An exciton on an ionized donor in a cavity of radius 1.5: a lower bound from the local energy, built term by term

Particles 1 and 2 move with masses 1 and 5 and charges −1 and 1, around a fixed particle 3 of charge 1. The distances of 1 and 2 from 3 are a and b, and from each other u. Throughout, ∇² stands for Σ∇ᵢ²/mᵢ and ∇f·∇g for Σ∇ᵢf·∇ᵢg/mᵢ, summed over the moving particles. A hard wall confines them to a ≤ 1.5 and b ≤ 1.5. E is the ground-state energy. In units with ħ = 1, in which the Coulomb energy of unit charges at unit distance is 1,
  H = −∇²/2 + V, with V = −1/a + 1/b − 1/u.
A large variational calculation gives E ≈ 1.00721 (computed). The task is to prove a lower bound without a basis set.

The configurations are |a − b| ≤ u ≤ a + b, with a ≤ 1.5 and b ≤ 1.5. The cosines of the triangle's angles at 1, 2 and 3 are c₁ = (a² + u² − b²)/(2au), c₂ = (b² + u² − a²)/(2bu) and c = (a² + b² − u²)/(2ab). The lowest state is unique and has no nodes, so it is a function of a, b and u. With Δ = ∇²,
  |∇a|² = 1, |∇b|² = 1/5, |∇u|² = 6/5, ∇a·∇b = 0, ∇a·∇u = c₁, ∇b·∇u = c₂/5, Δa = 2/a, Δb = 2/(5b), Δu = 12/(5u).

The local energy of φ = exp(−S) is
  W = Hφ/φ = V + ΔS/2 − |∇S|²/2.
For any state ψ of this form, integration by parts gives ⟨ψ|H − W|ψ⟩ = ∫|∇ψ − ψ∇φ/φ|²/2 ≥ 0, so E ≥ inf W (Barta's inequality). Here S must be finite inside the region. It may have cusps, but no kink across a surface, which would add a delta function to W. W is concave in the coefficients of S, so optimizing them is a convex problem with one constraint for each configuration, and only a few constraints are active. Adding a multiple of f to S changes W at the rate Δf/2 − ∇S·∇f. It can raise the best bound by at most its coefficient times the sum of these rates, weighted by the active constraints' Lagrange multipliers. Limits are for ε → 0⁺. Where W diverges, the constraint is that its leading coefficient is not negative, and the rates are those of that coefficient. The rates use the printed coefficients. Multipliers and optimized values are only computed. The multipliers add up to 1, apart from those where W diverges, and negligible ones are left out. “Proved” means that W ≥ the bound, with its denominators cleared, was verified rigorously for all configurations by Bernstein subdivision. Proved bounds are rounded down, and the gaps and their percentages come from the bounds and E as printed.

Start with S = αa + βb + γu + δ ln(2.25 − a²) + η ln(2.25 − b²), for which
  W = (α − 1)/a + (β + 5)/(5b) + (6γ − 5)/(5u) − 3γ²/5 − 3δ/(2.25 − a²) − 2δa²/(2.25 − a²)² − 3η/(5(2.25 − b²)) − 2ηb²/(5(2.25 − b²)²) − (α − 2δa/(2.25 − a²))²/2 − (β − 2ηb/(2.25 − b²))²/10 − γc₁(α − 2δa/(2.25 − a²)) − γc₂(β − 2ηb/(2.25 − b²))/5.
With η = −1, δ = −0.3, γ = 0.84, β = −1 and α = 1, E ≥ −0.27 is proved, which leaves a gap of 1.3 to the computed E.
At the optimum, the active constraints are:
  (1) a = 0.95, b = 0.95, u = 1.9 (in line on opposite sides of 3): multiplier 0.98
  (2) a = 0.94, b = 0.79, u = 0.15 (in line on the same side of 3): multiplier 0.02
  (3) a = 1 − ε, b = 1.5 − ε, u = 1 (particle 2 at the wall, 41° apart as seen from 3): ε²W → −η²/10 − η/10, multiplier 3.4
  (4) a = 1, b = 1, u = ε (particles 1 and 2 together): εW → 6γ/5 − 1, multiplier 1.4
  (5) a = ε, b = 1 + ε, u = 1 (particle 1 at 3, in line on the same side of 3): εW → α − 1, multiplier 1.2
Constraint (1) lies on b = a, u = 2a, where
  W = (10α + 2β + 6γ − 5)/(10a) − 12(5δ + η)/(5(9 − 4a²)) − 32(5δ + η)a²/(5(9 − 4a²)²) − (α + γ − 8δa/(9 − 4a²))²/2 − (β + γ − 8ηa/(9 − 4a²))²/10.

Each new term comes from a scan of simple ones, with constants sized from the variational wave function. Every candidate in turn is added, with all the coefficients roughly optimized, and one is picked by how much of the gap it closes, with a penalty for a long Δf. The other candidates shown are sampled afterwards, favouring those that gain, but leaving out any that beat it or nearly tie. Pairs of the candidates shown are tried too, though some may be skipped. A pair is kept only if it looks clearly better than those tried that include the term picked and have no tiny coefficient. The search also tries dropping a term that it added earlier, or changing any constant in it. These tries are reported only when they are adopted.

Round 1. About 190 candidates are tried for a term ζf, including these:
  f = ln(2 + a² + u²), Δf = 66/(5(2 + a² + u²)) − 4a²/(2 + a² + u²)² − 24u²/(5(2 + a² + u²)²) − 8auc₁/(2 + a² + u²)².
  f = au/(2 + a + u)², Δf = 12a/(5u(2 + a + u)²) + 2u/(a(2 + a + u)²) + 2c₁/(2 + a + u)² − 4a(12 + 5c₁)/(5(2 + a + u)³) − 4u(2 + c₁)/(2 + a + u)³ + 6au(11 + 10c₁)/(5(2 + a + u)⁴).
  f = ln(0.2 + a + b − u), Δf = 2/(a(0.2 + a + b − u)) + 2/(5b(0.2 + a + b − u)) − 12/(5u(0.2 + a + b − u)) − 2(6 − 5c₁ − c₂)/(5(0.2 + a + b − u)²).
  f = au/(0.5 + a + u)², Δf = 12a/(5u(0.5 + a + u)²) + 2u/(a(0.5 + a + u)²) + 2c₁/(0.5 + a + u)² − 4a(12 + 5c₁)/(5(0.5 + a + u)³) − 4u(2 + c₁)/(0.5 + a + u)³ + 6au(11 + 10c₁)/(5(0.5 + a + u)⁴).
  f = u²/(3 + a + b + u), Δf = 36/(5(3 + a + b + u)) − 2u²/(a(3 + a + b + u)²) − 2u²/(5b(3 + a + b + u)²) − 4u(9 + 5c₁ + c₂)/(5(3 + a + b + u)²) + 4u²(6 + 5c₁ + c₂)/(5(3 + a + b + u)³).
  f = au/(a + u), Δf = 2(6a⁴ + 5a³u − 5ab²u + 5au³ + 5u⁴)/(5au(a + u)³).
With all the coefficients optimized again:
  f | rates at (1), (2), (3), (4), (5) | weighted sum | best ζ | bound
  ln(2 + a² + u²) | −1.5, 0.28, 0, 0, 0 | −1.5 | −0.86 | 0.45
  au/(2 + a + u)² | −0.096, 0.45, 0, 0.13, 0.11 | 0.23 | no gain (meaning under about 1% of what is left to gain)
  ln(0.2 + a + b − u) | 3.2, −3.7, 0, −0.55, 5 | 8.3 | no gain
  au/(0.5 + a + u)² | −0.11, 1.2, 0, 0.53, 0.44 | 1.2 | no gain
  u²/(3 + a + b + u) | −0.77, 0.56, 0, 0, −0.04 | −0.79 | −1.5 | 0.09
  au/(a + u) | −0.79, 3.5, 0, 1.2, 1 | 2.2 | 0.25 | 0.13
Keep ln(2 + a² + u²), so that S = αa + βb + γu + δ ln(2.25 − a²) + η ln(2.25 − b²) + ζ ln(2 + a² + u²).
With ζ = −0.86, η = −1, δ = −0.8, γ = 1, β = −0.2 and α = 1.08, E ≥ 0.43 is proved, which leaves a gap of 0.58.
At the optimum, the active constraints are:
  (1) a = 0.39, b = 0.79, u = 0.72 (65° apart as seen from 3): multiplier 0.43
  (2) a = 1.006, b = 0.74, u = 0.266 (in line on the same side of 3): multiplier 0.25
  (3) a = 1.14, b = 1.16, u = 2.3 (in line on opposite sides of 3): multiplier 0.22
  (4) a = 0.19, b = 0.75, u = 0.94 (in line on opposite sides of 3): multiplier 0.1
  (5) a = 1 − ε, b = 1.5 − ε, u = 1 (particle 2 at the wall, 41° apart as seen from 3): ε²W → −η²/10 − η/10, multiplier 2.1

Round 2. About 190 candidates are tried for a term κf, including these:
  f = au/(2 + a + u)².
  f = abu/(10 + a + b + u)².
  f = b²/(10 + a + b + u), Δf = 6/(5(10 + a + b + u)) − 2b²/(a(10 + a + b + u)²) − 12b²/(5u(10 + a + b + u)²) − 2b(3 + 2c₂)/(5(10 + a + b + u)²) + 4b²(6 + 5c₁ + c₂)/(5(10 + a + b + u)³).
  f = (a − b)²/(0.3 + u), Δf = 4(a − b)/(a(0.3 + u)) − 4(a − b)/(5b(0.3 + u)) + 12/(5(0.3 + u)) − 12(a − b)²/(5u(0.3 + u)²) + 4(a − b)(c₂ − 5c₁)/(5(0.3 + u)²) + 12(a − b)²/(5(0.3 + u)³).
  f = (a − b)²/(1 + u), Δf = 4(a − b)/(a(1 + u)) − 4(a − b)/(5b(1 + u)) + 12/(5(1 + u)) − 12(a − b)²/(5u(1 + u)²) + 4(a − b)(c₂ − 5c₁)/(5(1 + u)²) + 12(a − b)²/(5(1 + u)³).
  f = b³, Δf = 12b/5.
  f = 1/(5 + a + b), Δf = −2/(a(5 + a + b)²) − 2/(5b(5 + a + b)²) + 12/(5(5 + a + b)³).
With all the coefficients optimized again:
  f | rates at (1), (2), (3), (4), (5) | weighted sum | best κ | bound
  au/(2 + a + u)² | 0.040, 0.092, −0.15, 0.28, 0 | 0.035 | 0.89 | 0.47
  abu/(10 + a + b + u)² | 0.0064, 0.0092, −0.043, 0.021, 0 | −0.0023 | −6.0 | 0.45
  b²/(10 + a + b + u) | 0.0048, 0.054, −0.014, 0.0062, 0 | 0.013 | 10 | 0.56
  (a − b)²/(0.3 + u) | 0.076, −1.7, 0.50, −1.5, 0 | −0.43 | −0.053 | 0.46
  (a − b)²/(1 + u) | 0.022, −0.32, 0.39, −1.2, 0 | −0.10 | no gain
  b³ | 0.48, 0.95, −0.95, 0.52, 0 | 0.29 | 0.10 | 0.47
  1/(5 + a + b) | −0.032, 0.034, 0.056, −0.10, 0 | −0.0029 | −18 | 0.47
Keep b²/(10 + a + b + u), so that S = αa + βb + γu + δ ln(2.25 − a²) + η ln(2.25 − b²) + ζ ln(2 + a² + u²) + κb²/(10 + a + b + u).
With κ = 10, ζ = −0.9, η = −0.99, δ = −0.8, γ = 1.09, β = −1.63 and α = 1.14, E ≥ 0.54 is proved, which leaves a gap of 0.47.
At the optimum, the active constraints are:
  (1) a = 0.4, b = 0.86, u = 0.77 (64° apart as seen from 3): multiplier 0.35992
  (2) a = 0.93, b = 0.61, u = 0.32 (in line on the same side of 3): multiplier 0.35
  (3) a = 1.13, b = 1.19, u = 2.32 (in line on opposite sides of 3): multiplier 0.22
  (4) a = 0.47, b = 1.27, u = 0.8 (in line on the same side of 3): multiplier 0.07
  (5) a = 1.09, b = 1.49, u = 0.4 (in line on the same side of 3): multiplier 0.00008
  (6) a = 0.02ε², b = 1.5 − ε + 0.02ε², u = 1.5 − ε + 0.04ε² (particle 1 at 3, particle 2 at the wall, in line on opposite sides of 3): ε²W → −η²/10 + 50α − η/10 − 225κ/338 − 50, multiplier 0.008

Round 3. About 190 candidates are tried for a term νf, including these:
  f = (u − a)/(0.5 + a + u), Δf = −2/(a(0.5 + a + u)) + 12/(5u(0.5 + a + u)) − 2(u − a)/(a(0.5 + a + u)²) − 12(u − a)/(5u(0.5 + a + u)²) − 2/(5(0.5 + a + u)²) + 2(11 + 10c₁)(u − a)/(5(0.5 + a + u)³).
  f = ln(0.5 + (a − b)²), Δf = 4(a − b)/(a(0.5 + (a − b)²)) − 4(a − b)/(5b(0.5 + (a − b)²)) + 12/(5(0.5 + (a − b)²)) − 24(a − b)²/(5(0.5 + (a − b)²)²).
  f = 1/(5 + b + u), Δf = −2/(5b(5 + b + u)²) − 12/(5u(5 + b + u)²) + 2(7 + 2c₂)/(5(5 + b + u)³).
  f = (u − a)²/(0.3 + b), Δf = −4(u − a)/(a(0.3 + b)) + 24(u − a)/(5u(0.3 + b)) + 2(11 − 10c₁)/(5(0.3 + b)) − 2(u − a)²/(5b(0.3 + b)²) − 4c₂(u − a)/(5(0.3 + b)²) + 2(u − a)²/(5(0.3 + b)³).
  f = ab/(0.5 + a + b), Δf = 2a/(5b(0.5 + a + b)) + 2b/(a(0.5 + a + b)) − 4a/(5(0.5 + a + b)²) − 4b/(0.5 + a + b)² + 12ab/(5(0.5 + a + b)³).
With all the coefficients optimized again:
  f | rates at (1), (2), (3), (4), (5), (6) | weighted sum | best ν | bound
  (u − a)/(0.5 + a + u) | −0.54, 0.82, 0.25, −0.51, −11, −44 | −0.24 | −0.086 | 0.57
  ln(0.5 + (a − b)²) | −1.1, −0.72, 2.8, −3.3, −23, −55 | −0.70 | −0.021 | 0.57
  1/(5 + b + u) | −0.0099, −0.040, 0.056, −0.0028, 0.75, 0 | −0.0054 | −4.1 | 0.57
  (u − a)²/(0.3 + b) | 1.4, −3.6, −1.3, 2.5, 17, −83 | −1.5 | −0.12 | 0.68
  ab/(0.5 + a + b) | 0.28, −0.18, −0.82, 0.39, −3.9, 38 | 0.19 | 0.31 | 0.58
Keep (u − a)²/(0.3 + b), so that S = αa + βb + γu + δ ln(2.25 − a²) + η ln(2.25 − b²) + ζ ln(2 + a² + u²) + κb²/(10 + a + b + u) + ν(u − a)²/(0.3 + b).
With ν = −0.12, κ = 11, ζ = −0.4, η = −0.99, δ = −0.79, γ = 0.835, β = −1.9 and α = 1, E ≥ 0.67 is proved, which leaves a gap of 0.34.
At the optimum, the active constraints are:
  (1) a = 1.015, b = 0.622, u = 0.393 (in line on the same side of 3): multiplier 0.3099
  (2) a = 1.09, b = 0.99, u = 2.08 (in line on opposite sides of 3): multiplier 0.26
  (3) a = 0.44, b = 1.21, u = 0.77 (in line on the same side of 3): multiplier 0.22
  (4) a = 0.46, b = 0.82, u = 0.63 (50° apart as seen from 3): multiplier 0.21
  (5) a = 1.09, b = 1.49, u = 0.4 (in line on the same side of 3): multiplier 0.0001
  (6) a = ε², b = ε + ε², u = ε (both at 3, in line on the same side of 3): ε²W → α − 1, multiplier 0.48
  (7) a = ε, b = ε, u = ε² (both at 3, in the same direction from 3): ε²W → 6γ/5 − 1, multiplier 0.054

Round 4. About 190 candidates are tried for a term τf, including these:
  f = a²u, Δf = 12a²/(5u) + 6u + 4ac₁.
  f = bu/(a + b + u), Δf = −(a⁴ − 8a²b² + 2a²bu − 3a²u² − 12ab³ − 2au³ − 5b⁴ + 10b³u + 5b²u²)/(5abu(a + b + u)²).
  f = au/(3 + a + b + u), Δf = 12a/(5u(3 + a + b + u)) + 2u/(a(3 + a + b + u)) + 2c₁/(3 + a + b + u) − 2a(12 + 5c₁ + c₂)/(5(3 + a + b + u)²) − 2au/(5b(3 + a + b + u)²) − 2u(2 + c₁)/(3 + a + b + u)² + 4au(6 + 5c₁ + c₂)/(5(3 + a + b + u)³).
  f = ln(0.5 + a + u), Δf = 2/(a(0.5 + a + u)) + 12/(5u(0.5 + a + u)) − (11 + 10c₁)/(5(0.5 + a + u)²).
  f = b²u, Δf = 12b²/(5u) + 6u/5 + 4bc₂/5.
With all the coefficients optimized again:
  f | best τ | bound
  a²u | −0.021 | 0.69
  bu/(a + b + u) | −0.13 | 0.69
  au/(3 + a + b + u) | −0.92 | 0.74
  ln(0.5 + a + u) | 0.14 | 0.76
  b²u | no gain
Keep ln(0.5 + a + u), so that S = αa + βb + γu + δ ln(2.25 − a²) + η ln(2.25 − b²) + ζ ln(2 + a² + u²) + κb²/(10 + a + b + u) + ν(u − a)²/(0.3 + b) + τ ln(0.5 + a + u).
With τ = 0.14, ν = −0.2, κ = 10, ζ = 0.02, η = −0.99, δ = −0.84, γ = 0.57, β = −1.63 and α = 0.73, E ≥ 0.74 is proved, which leaves a gap of 0.27.

So far, S = 0.73a − 1.63b + 0.57u − 0.84 ln(2.25 − a²) − 0.99 ln(2.25 − b²) + 0.02 ln(2 + a² + u²) + 10b²/(10 + a + b + u) − 0.2(u − a)²/(0.3 + b) + 0.14 ln(0.5 + a + u)
gives E ≥ 0.74. The gap is 21% of the first one. Optimized, all the terms give 0.76, and leaving out one that was added earlier would give:
  without ln(2 + a² + u²): 0.76
  without b²/(10 + a + b + u): 0.66
  without (u − a)²/(0.3 + b): 0.56

The search went further. Those steps are left out, as each gained little or was not proved, but they did lead to a better bound. The best one proved is E ≥ 0.848, which leaves a gap of 0.16, and comes from
  S = 0.654a − 2.351b + 0.48u − 0.97 ln(2.25 − a²) − 0.977 ln(2.25 − b²) + 15b²/(10 + a + b + u) − 0.11(u − a)²/(0.3 + b) + 0.207 ln(0.5 + a + u) − 0.3(a − b)²/(3 + u) + 0.05 ln(0.3 − a + b + u) + 0.1au/(a + u).